Ising model on the breathing square lattice, with J₁, J₂, Y and h

The infinite breathing square lattice has sites (0,0), (3,0), (0,3), (3,3), repeated with periods (7,0) and (0,7), with metric R² = x² + y². Each site has a spin σ = ±1, and H = Σ J σᵢσⱼ + Σ Y σᵢσⱼσₖσₗ − Σ h σᵢ, counting each pair once, with couplings labelled by symmetry class. Y acts on every image of the square (0,0), (3,0), (0,3), (3,3) (1/4 per site).

class | R² | example | pairs per site
1 | 9 | (0,0) to (3,0) | 1
2 | 16 | (−4,0) to (0,0) | 1

Bound the ground-state energy per site, E₀, for (J₁, J₂, Y, h) = (6, 1, 2, 15), (5, −4, 2, 11) and (3, −1, 1, 2).

With spatial averages M = ⟨σ⟩, C = ⟨σᵢσⱼ⟩ and U = ⟨σᵢσⱼσₖσₗ⟩, the energy per site is E = J₁C₁ + J₂C₂ + (1/4)YU − hM. An inequality that holds in every state of a small cluster can be averaged over all the cluster's symmetry images. That makes it a linear constraint on these moments in any configuration, periodic or not. Below, a, b, c, … are the values on a cluster's sites, in order, and brackets give the classes of their pairs. Each step adds a constraint that the last optimum violates, and minimizes E again. The steps were picked from a wider search, with the final certificate known.

For (6, 1, 2, 15), E = −15M + 6C₁ + C₂ + (1/2)U. Term by term, E ≥ −45/2 at the moments (M, C₁, C₂, U) = (1, −1, −1, −1).
On the pair a (0,0), b (3,0) [in class 1], L₁ = ⟨(1−a)(1−b)⟩ = 1 − 2M + C₁ ≥ 0. It was −2 at the last optimum; now linear programming gives E ≥ −21/2 at (1, 1, −1, −1).
On (−4,0), (0,0) [in class 2], L₂ = ⟨(1−a)(1−b)⟩ = 1 − 2M + C₂ ≥ 0. It was −2; now E ≥ −17/2 at (1, 1, 1, −1).
On the square a (0,0), b (3,0), c (0,3), d (3,3), add these lines, whose means follow the arrows:
  −(ab + ac + bd + cd) → −4C₁
  2abcd → 2U
Over 2⁴ states the least sum is −2, so L₃ = 1 − 2C₁ + U ≥ 0. It was −2; now E ≥ −8 at (1/2, 0, 0, −1).
The certificate is E + 8 = (13/2)L₁ + L₂ + (1/4)L₃ + (1/4)(1 + U), in which no term is negative. From above, a search of periodic cells suggests σ = −1 only where x + y ≡ 0 mod 7 (4-site cell). Per cell 2 of 4 and 2 of 4 pairs are antiparallel, which matches the optimum, so E₀ = −8.
Relative to the ordering energy (a uniformly random configuration’s energy minus this one’s), 8, the gap went 181%, 31%, 6.3%, 0, and dropping one constraint reopens it to 156% (L₁), 19% (L₂) or 6.3% (L₃). For general couplings the multipliers are (h − 2J₂)/2 on L₁, J₂ on L₂, (h − 2J₁ − 2J₂)/4 on L₃ and (2J₁ + 2J₂ + Y − h)/4 on (1 + U). Varying h alone, the proof holds for 14 ≤ h ≤ 16. Above 16 the structure is beaten by σ = +1 everywhere, with moments (1, 1, 1, 1).

For (5, −4, 2, 11), E = −11M + 5C₁ − 4C₂ + (1/2)U. With L₁ to L₃, E ≥ −10 at (1/2, 0, 1, −1).
The certificate is E + 10 = (11/2)L₁ + (1/4)L₃ + 4(1 − C₂) + (1/4)(1 + U). Take σ = −1 only at (−4,−4), (0,−4), (−4,0), (0,0), with periods (14,0), (0,14) (16-site cell). Per cell 8 of 16 and 0 of 16 pairs are antiparallel, which matches the optimum, so E₀ = −10.
Relative to the ordering energy, 10, dropping one constraint reopens the gap to 105% (L₁) or 5.0% (L₃). The simpler choice of σ = +1 everywhere has moments (1, 1, 1, 1), so the certificate's nonzero term is 1 + U = 2, and it lies (1/4)·2 = 1/2 above the lower bound.

For (3, −1, 1, 2), E = −2M + 3C₁ − C₂ + (1/4)U. With L₁ to L₃, E ≥ −17/4 at (0, −1, 1, −1).
On the sites of L₃, add:
  ab + ac + bd + cd → 4C₁
  2abcd → 2U
Over 2⁴ states the least sum is −2, so L₄ = 1 + 2C₁ + U ≥ 0. It was −2; now E ≥ −15/4 at (0, −1, 1, 1).
The certificate is E + 15/4 = L₁ + (1/4)L₄ + (3/2)(1 + C₁) + (1 − C₂). Take σ = −1 only where x + y ≡ 0 mod 2 (8-site cell). Per cell 8 of 8 and 0 of 8 pairs are antiparallel, which matches the optimum, so E₀ = −15/4.
Relative to the ordering energy, 15/4, the gap went 13%, 0, and dropping one constraint reopens it to 53% (L₁) or 13% (L₄). For general couplings the multipliers are h/2 on L₁, Y/4 on L₄, (2J₁ − Y − h)/2 on (1 + C₁) and −J₂ on (1 − C₂). Varying h alone, the proof holds for 0 ≤ h ≤ 5. Above 5 the structure is beaten by σ = −1 only at (−4,−4), (0,−4), (−4,0), (0,0), with periods (14,0), (0,14) (16-site cell), with moments (1/2, 0, 1, −1).

The searches whose results were kept took 0.2 s.